Bounds from concavity in the depleted Kondo model on the chain at n = 1/2

Spin-½ electrons move on an infinite one-dimensional lattice with sites A and B in each cell. Each site i of kind B also has a localized spin ½, labelled i′. Each cell's bonds, with the far end's cell offset in brackets, are A–B, B–A(1). Each site has two bonds.

  H = −Σ_bonds t T_ij + Σ_sites J_K S_i·S_i′,

with T_ij = Σ_σ (c†_iσ c_jσ + h.c.), n_i = n_i↑ + n_i↓ and S_i the spin at i. Here t = 1; J_K = 0 on A; J_K = −2 on B. There are n = 1/2 electrons per site, or 1 per cell, and e is the ground-state energy per site. Let x = −2 be the value of J_K where it is not zero. What do energy bounds at other values of x prove about w = ⟨∂H/∂x⟩ per site, in any ground state at x = −2?

Bounds on e and w are rounded outwards (lower ones down, upper ones up), and a tiny safety margin can shift even round values. Gaps come from the printed numbers.

Here w = 0.5⟨S_i·S_i′ on B⟩, averaged over equivalent terms. The ground state at x = −2 is a trial state at any other x, so e(x) ≤ e(−2) + (x + 2)w. A lower bound at a larger x therefore limits w from below, and one at a smaller x from above.

Lower bounds come from Anderson's argument. In a symmetry-averaged state equivalent terms have equal means, so one cell of H − μ Σ n_i has the same mean as any cluster operator h with the same total coefficient for each type of term. That mean is at least the lowest level of h over all particle numbers. The coefficients are optimized on the sites A0 B0 A1, and then on A0 B0 A1 B1 A2, there with T_ij and S_i·S_j allowed on further pairs, in 0.3 s a point. Sites are named by position, so B1 is site B of cell 1. Upper bounds are from matrix-product states of bond dimension up to 56. The gap between the two is given relative to the energy that the upper bound gains over uncorrelated sites, filled at random so as to minimize just the on-site terms.

At x = −2, with sites numbered from 1 as listed, the coefficients on three sites, at μ = −1.84, round to
  h = −2(T_12 + T_23)/2 − 2 S_2·S_2′ + 1.84(n_1 + n_3)/2 + 1.84 n_2.
With 0, 1, 2, … electrons the lowest levels are about 0.00, −0.300, −0.299, 0.62, 1.54, 4.15, 7.36. The proved minimum gives e ≥ [−0.2998 − 1.84]/2 ≥ −1.070.

At x = −4, the coefficients on three sites, at μ = −1.77, round to
  h = −2(T_12 + T_23)/2 − 4 S_2·S_2′ + 1.77(n_1 + n_3)/2 + 1.77 n_2.
The levels are about 0.00, −0.588, −0.585, 0.30, 1.18, 3.55, 7.08. The proved minimum gives e ≥ [−0.5879 − 1.77]/2 ≥ −1.179.

The table's other lower bounds, including all those on 5 sites, come from separate certificates that are not shown. Unless stated otherwise, what follows uses the better lower bound in each row.
x | lower bound, 3 sites | lower bound, 5 sites | upper bound | uncorrelated sites | gap
−8 | −1.473 | −1.425 | – | – | –
−6 | −1.315 | −1.259 | – | – | –
−4 | −1.179 | −1.116 | −1.080 | −0.500 | 6.2%
−3 | −1.121 | −1.056 | – | – | –
−2 | −1.070 | −1.004 | −0.963 | −0.250 | 5.8%
−1.5 | −1.048 | −0.982 | – | – | –
−1 | −1.029 | −0.964 | −0.920 | −0.125 | 5.5%
−0.5 | −1.013 | −0.950 | – | – | –
0 | −1.001 | −0.945 | – | – | –

The chords from x = −2 are:
  to −8: w ≤ (−0.963 + 1.425)/6 ≤ 0.077
  to −6: w ≤ (−0.963 + 1.259)/4 ≤ 0.074
  to −4: w ≤ (−0.963 + 1.116)/2 ≤ 0.077
  to −3: w ≤ (−0.963 + 1.056) ≤ 0.093
  to −1.5: w ≥ (−0.982 + 0.963)/0.5 ≥ −0.038
  to −1: w ≥ (−0.964 + 0.963) ≥ −0.001
  to −0.5: w ≥ (−0.950 + 0.963)/1.5 ≥ 0.008
  to 0: w ≥ (−0.945 + 0.963)/2 ≥ 0.009
So 0.009 ≤ w ≤ 0.074, from x = 0 and −6. The trial state has 0.049 (uncertified). With three sites the range is −0.019 to 0.085. The short chord to −1.5 is not the best, and over so small a step the gap 0.041 amounts to 0.082 in w.

At x = −4 the best chords go to −1.5 and −8: w ≥ (−0.982 + 1.080)/2.5 ≥ 0.039 and w ≤ (−1.080 + 1.425)/4 ≤ 0.087, against 0.067 in the trial state.
At x = −1 the best chords go to 0 and −4: w ≥ (−0.945 + 0.920) ≥ −0.025 and w ≤ (−0.920 + 1.116)/3 ≤ 0.066, against 0.034 in the trial state.
These two ranges overlap, so they do not prove that w changes at all. Concavity also fills in the table: e(−1.75) is at least the average of −1.004 and −0.982, so at least −0.993, and at most −0.963 + 0.25 × (0.074) ≤ −0.944.